Elementary eigenfunctions of an electron and the charges 13 and −3 at E = −2

An electron in ℝ³ has H = −½Δ − 13/r_A + 3/r_B in atomic units, with A and B fixed R apart. In ξ = (r_A+r_B)/R and η = (r_B−r_A)/R, some eigenfunctions are an exponential times a polynomial. At which distances does that happen for axial angular momentum 3 and energy −2? Which levels are these, and what bounds follow at other R?

Bounds are rounded outwards (lower ones down, upper ones up). Slacks come from the printed bounds.

Put p = R and ψ = (x+iy)³f(ξ)g(η), with AB along z. Then 2r_Ar_B(H + 2) acts on fg as X + Y, where
X = −(ξ²−1)∂² − 8ξ∂ + p²(ξ²−1) − 10pξ and Y = −(1−η²)∂² + 8η∂ + p²(1−η²) − 16pη,
the last coefficients being R times the charges' sum 10 and difference 16. A solution needs Xf = αf and Yg = −αg. With s = ξ − 1, X acts as follows on the powers of s that multiply e^(−ps):
1 → −2p − 2ps,
s → −8 + (2p − 8)s.
So it keeps polynomials of degree 1. In w = −η − 1, −Y has the same form, and keeps those of degree 4:
1 → −8p − 8pw,
w → −8 + (−4p − 8)w − 6pw²,
w² → −20w − 18w² − 4pw³,
w³ → −36w² + (4p − 30)w³ − 2pw⁴,
w⁴ → −56w³ + (8p − 44)w⁴.

The leading minors of α minus the first tridiagonal matrix are
α + 2p,
α² + 8α − 4p².
The leading minors of α minus the second tridiagonal matrix are
α + 8p,
α² + 12pα + 8α + 32p²,
α³ + 12pα² + 26α² + 32p²α + 96pα + 144α − 384p²,
α⁴ + 8pα³ + 56α³ − 16p²α² + 208pα² + 924α² − 128p³α − 1536p²α + 1152pα + 4320α − 3072p³ − 11520p²,
α⁵ + 100α⁴ − 80p²α³ + 3388α³ − 5248p²α² + 44976α² + 1024p⁴α − 99072p²α + 190080α + 24576p⁴ − 506880p².
Eliminating α, the two determinants share a root, for p ≠ 0, exactly when 25p⁶ − 3926p⁴ + 148681p² + 111540 = 0. That has 2 positive roots. The zeros of f on ξ > 1 and of g on |η| < 1 then say which level it is, by Sturm's theorem, and it is named after its united-atom limit.

p ≈ 8.139, R₀ in [8.1388, 8.1389], α ≈ 12.76: f ≈ (ξ−1.28)e^(−pξ) has one node and g ≈ (η+1.76)(η+1.39)(η+1.16)(η−0.81)e^(pη) has one node, so this is 6gφ.
p ≈ 9.567, R₀ in [9.5674, 9.5675], α ≈ −23.55: f ≈ (ξ+0.81)e^(−pξ) has no node and g ≈ (η+1.46)(η+1.18)(η−0.69)(η−0.88)e^(pη) has 2 nodes, so this is 6hφ.

By the virial theorem the product RE falls along a level as R grows. So (−2)R₀/R is a lower bound at every R < R₀, and an upper bound at every R > R₀. Here it is beside enclosures from long Laguerre and Legendre series with proved tails, the slack being its distance from their nearer end:
level | R | bound | enclosure | slack/(−E)
6gφ | 8 | E ≥ −2.035 | [−1.995, −1.994] | 2.0%
6gφ | 8.5 | E ≤ −1.915 | [−2.014, −2.013] | 4.9%
6hφ | 9 | E ≥ −2.127 | [−1.978, −1.977] | 7.5%
6hφ | 10 | E ≤ −1.913 | [−2.016, −2.015] | 5.1%